Bounds on the magnetization curve of the spin-1/2 Heisenberg antiferromagnet on the stacked breathing kagome lattice, J = (1/4, 1, 1/3)

Spins 1/2 sit on the infinite stacked breathing kagome lattice (identical layers directly above each other). Its 3D cell has three sites (A1 to A3), and A2(1,−1,0) is A2 shifted by (1,−1,0) cells. Each cell's nine bonds form three symmetry classes:
class 1, J₁ = 1/4: A1–A2, A1–A3, A2–A3 (in a layer, making triangles)
class 2, J₂ = 1: A1–A2(1,−1,0), A1–A3(0,−1,0), A2–A3(−1,0,0) (in a layer, making triangles)
class 3, J₃ = 1/3: A1–A1(0,0,1), A2–A2(0,0,1), A3–A3(0,0,1) (between layers, making chains)
H = Σ J Sᵢ·Sⱼ − h Σ Sᶻᵢ counts each bond once, with ħ = 1. Bound the ground-state energy per site e at every h ≥ 0, and the field h* at which all spins become polarized.

Decimal bounds and ranges are rounded outwards (lower ends down, upper ends up). Gaps and the trial energy's size come from the rounded bounds.

Let c₁, c₂, c₃ be the mean of ⟨S·S⟩ over each class, and m that of ⟨Sᶻ⟩. Then e = (1/4)c₁ + c₂ + (1/3)c₃ − hm. A piece with total spin T has Tᶻ ≤ T, so any rising line under its levels, plotted against T, is an operator inequality in Tᶻ. Averaged over the piece's symmetry copies, it holds for these means in any state. S₁, S₂, … are a piece's spins as listed, and a sum of spins shares its letter with its quantum number.

The bond A1–A2 has levels −3/4, 1/4 at T = 0, 1, so c₁ ≥ max[−3/4, 2m − 3/4].
The bond A1–A2(1,−1,0) likewise gives c₂ ≥ max[−3/4, 2m − 3/4].
The bond A1–A1(0,0,1) likewise gives c₃ ≥ max[−3/4, 2m − 3/4].
(a) On the triangle {A1, A3(0,−1,0), A2(1,−1,0)}, T = S₁+S₂+S₃ gives S₁·S₂ + S₁·S₃ + S₂·S₃ = (1/2)T(T+1) − 9/8. Its lowest level for each T is −3/4, 3/4 at T = 1/2, 3/2, and Tᶻ averages to 3m. So
  3c₂ ≥ max[−3/4, (9/2)m − 3/2].
(b) The triangle {A1, A2, A3} has the levels of (a), and Tᶻ averages to 3m. So
  3c₁ ≥ max[−3/4, (9/2)m − 3/2].
(c) On the 5-site piece {A1, A1(0,0,1), A1(0,0,−1), A3(0,−1,0), A2(1,−1,0)}, K = S₄+S₅, L = S₂+S₃+K and T = S₁+L give 2S₁·L + S₄·S₅ = T(T+1) − L(L+1) + (1/2)K(K+1) − 3/2. Its lowest level for each T is −11/4, −11/4, 9/4 at T = 1/2, 3/2, 5/2, and Tᶻ averages to 5m. So
  5c₂ + 4c₃ ≥ max[−11/4, 25m − 41/4].

Minimizing e under these, with c₁ ≤ 1/4, c₂ ≤ 1/4, c₃ ≤ 1/4 and |m| ≤ 1/2, gives a broken line:
h | optimal c₁, c₂, c₃ | optimal m | e ≥
0 to 5/4 | −1/4, −1/4, −3/8 | 1/6 | −7/16 − (1/6)h
5/4 to 61/24 | −29/124, −29/124, −49/124 | 11/62 | −631/1488 − (11/62)h
above 61/24 | 1/4, 1/4, 1/4 | 1/2 | 19/48 − (1/2)h
As e is concave in h, and its slope is at least −1/2, only the corners need proof, each by a positive combination of the inequalities:
  h = 0: e = (7/12)c₂ + (1/4)c₁ + (1/12)(5c₂ + 4c₃) ≥ −7/48 − 1/16 − 11/48 = −7/16
  h = 5/4: e = (7/24)(2c₂ − 3m) + (1/8)(2c₁ − 3m) + (1/12)(5c₂ + 4c₃) ≥ −7/24 − 1/8 − 11/48 = −31/48
  h = 61/24: e = (1/3)(c₃ − 2m) + (1/2)(2c₂ − 3m) + (1/8)(2c₁ − 3m) ≥ −1/4 − 1/2 − 1/8 = −7/8

Trial states give upper bounds. In the cone state the spins have azimuth 0° at A1, 120° at A2, 240° at A3, advancing by 0°, 0° and 180° per cell along the axes, and one polar angle θ. So e ≤ −(23/96) sin²θ + (19/48) cos²θ − (1/2)h cos θ, which is least at cos θ = (24/61)h, up to 1.
State 1 has each class-2 triangle at its lowest level with T = Tᶻ = 1/2, shared equally by its sites: c₁ = 1/36, c₂ = −1/4, c₃ = 1/36 and m = 1/6, so e ≤ −101/432 − (1/6)h.
State 2 has all spins up: c₁ = 1/4, c₂ = 1/4, c₃ = 1/4 and m = 1/2, so e ≤ 19/48 − (1/2)h.

The pieces are added one at a time below. Gaps are relative to 0.239, the size of the trial energy at h = 0. The last column is what the inequalities allow once e is at most the trial energy, before that is rounded.
h | e ≥ from bonds | with (a) | with (b) | with (c) | e ≤ | gap | m over its saturated value
0 | −1.188 | −0.688 | −0.563 | −0.438 | −0.239 (cone) | 83% | ≤ 0.50
0.5 | −1.188 | −0.688 | −0.563 | −0.521 | −0.317 (state 1) | 85% | ≤ 0.55
1 | −1.188 | −0.688 | −0.619 | −0.605 | −0.400 (state 1) | 86% | ≤ 0.62
1.5 | −1.188 | −0.744 | −0.702 | −0.691 | −0.483 (state 1) | 87% | 0.06 to 0.76
2 | −1.188 | −0.827 | −0.785 | −0.779 | −0.633 (cone) | 61% | 0.19 to 0.90
2.5 | −1.188 | −0.910 | −0.869 | −0.868 | −0.854 (cone) | 5.9% | 0.33 to 1.00

Above h = 61/24 the lower bound equals the polarized state's energy, so h* ≤ 61/24 < 2.542. The cone is lower than that state up to h = 61/24. So h* = 61/24 exactly.